A sum of squares for three coupled anharmonic coordinates

(a) A particle in three dimensions has H = −∇² + V with V = 9x⁴ + 4x²z² + y⁴/2 + y²z²/4 + z⁴ + 2y² + z²/2 (ħ²/2m = 1). E₀ is its lowest energy. Enclose E₀ between a sum of squares and a Gaussian.
(b) As in (a), with V = 9x⁴ + 4x²z² + y⁴/2 + y²z²/2 + z⁴ + 2y² + z²/2.
(c) As in (a), with V = 9x⁴ + 4x²z² + y⁴/2 + 9y²z² + z⁴ + 2y² + z²/2.

Bounds are rounded outwards (lower ones down, upper ones up). Gaps and percentages come from the rounded numbers as printed.

(a) For any real vector field W, H = ΣAᵢ†Aᵢ + U with Aᵢ = ∂ᵢ + Wᵢ and U = V + div W − |W|². So E₀ ≥ min U.

W = (3x/2, 3y/2, 3z/2) has div W = 9/2 and |W|² = 9x²/4 + 9y²/4 + 9z²/4, so
  U = 9x⁴ + 4x²z² + y⁴/2 + y²z²/4 + z⁴ − 9x²/4 − y²/4 − 7z²/4 + 9/2
    = 9(x² + z²/6 − 1/8)² + (1/2)(y² + z²/4 − 1/4)² + (23/32)(z² − 21/23)² + x²z² + 5489/1472
and E₀ ≥ 5489/1472 > 3.72.

W = (9x/4, 3y/2, 3z/2) has div W = 21/4 and |W|² = 81x²/16 + 9y²/4 + 9z²/4, so
  U = 9x⁴ + 4x²z² + y⁴/2 + y²z²/4 + z⁴ − 81x²/16 − y²/4 − 7z²/4 + 21/4
    = 9(x² − y²/18 + 2z²/9 − 9/32)² + (17/36)(y² + z²/2 − 9/16)² + (7/16)(z² − 23/56)² + x²y² + 30929/7168
and E₀ ≥ 30929/7168 > 4.31.

Upper bound. Let ψ² be Gaussian with variances (α, β, δ) and mean 0, so that its kinetic energy is 1/(4α) + 1/(4β) + 1/(4δ). Here ⟨V⟩ = 27α² + 4αδ + 3β²/2 + βδ/4 + 3δ² + 2β + δ/2. With α = 1/6, β = 1/3 and δ = 1/3, E₀ ≤ (3/2 + 3/4 + 3/4) + (3/4 + 2/9 + 1/6 + 1/36 + 1/3 + 2/3 + 1/6) = 16/3 < 5.34.

So 4.31 ≤ E₀ ≤ 5.34, a gap of 20% of the zero-point energy. Numerically (uncertified) E₀ ≈ 5.234. On the same scale the lower bounds 3.72 and 4.31 miss it by 29% and 18%, and the upper by 2.0%.

(b) W = (3x/2, 3y/2, 3z/2) has div W = 9/2 and |W|² = 9x²/4 + 9y²/4 + 9z²/4, so
  U = 9x⁴ + 4x²z² + y⁴/2 + y²z²/2 + z⁴ − 9x²/4 − y²/4 − 7z²/4 + 9/2
    = 9(x² + 2z²/9 − 1/8)² + (1/2)(y² + z²/2 − 1/4)² + (31/72)(z² − 81/62)² + 7129/1984
and E₀ ≥ 7129/1984 > 3.59.

W = (12x/5, 8y/5, 8z/5) has div W = 28/5 and |W|² = 144x²/25 + 64y²/25 + 64z²/25, so
  U = 9x⁴ + 4x²z² + y⁴/2 + y²z²/2 + z⁴ − 144x²/25 − 14y²/25 − 103z²/50 + 28/5
    = 9(x² + 7z²/36 − 8/25)² + (1/2)(y² + z²/2 − 14/25)² + (77/144)(z² − 108/175)² + x²z²/2 + 18891/4375
and E₀ ≥ 18891/4375 > 4.31.

Upper bound. Here ⟨V⟩ = 27α² + 4αδ + 3β²/2 + βδ/2 + 3δ² + 2β + δ/2. With α = 1/6, β = 1/3 and δ = 1/4, E₀ ≤ (3/2 + 3/4 + 1) + (3/4 + 1/6 + 1/6 + 1/24 + 3/16 + 2/3 + 1/8) = 257/48 < 5.36.

So 4.31 ≤ E₀ ≤ 5.36, a gap of 20% of the zero-point energy. Numerically (uncertified) E₀ ≈ 5.255. On the same scale the lower bounds 3.59 and 4.31 miss it by 32% and 18%, and the upper by 2.0%.

(c) W = (3x/2, 3y/2, 3z/2) has div W = 9/2 and |W|² = 9x²/4 + 9y²/4 + 9z²/4, so
  U = 9x⁴ + 4x²z² + y⁴/2 + 9y²z² + z⁴ − 9x²/4 − y²/4 − 7z²/4 + 9/2
    = 9(x² − y²/18 + z²/6 − 1/8)² + (17/36)(y² + 3z²/17 − 27/68)² + (25/34)(z² − 89/100)² + x²y² + x²z² + 9y²z² + 1481/400
and E₀ ≥ 1481/400 > 3.70.

W = (8x/3, 5y/3, 5z/3) has div W = 6 and |W|² = 64x²/9 + 25y²/9 + 25z²/9, so
  U = 9x⁴ + 4x²z² + y⁴/2 + 9y²z² + z⁴ − 64x²/9 − 7y²/9 − 41z²/18 + 6
    = 9(x² + 2z²/9 − 32/81)² + (1/2)(y² + z² − 7/9)² + (1/18)(z² + 13/18)² + 8y²z² + 307/72
and E₀ ≥ 307/72 > 4.26.

Upper bound. Here ⟨V⟩ = 27α² + 4αδ + 3β²/2 + 9βδ + 3δ² + 2β + δ/2. With α = 1/6, β = 1/4 and δ = 1/4, E₀ ≤ (3/2 + 1 + 1) + (3/4 + 1/6 + 3/32 + 9/16 + 3/16 + 1/2 + 1/8) = 565/96 < 5.89.

So 4.26 ≤ E₀ ≤ 5.89, a gap of 28% of the zero-point energy. Numerically (uncertified) E₀ ≈ 5.779. On the same scale the lower bounds 3.70 and 4.26 miss it by 36% and 26%, and the upper by 1.9%.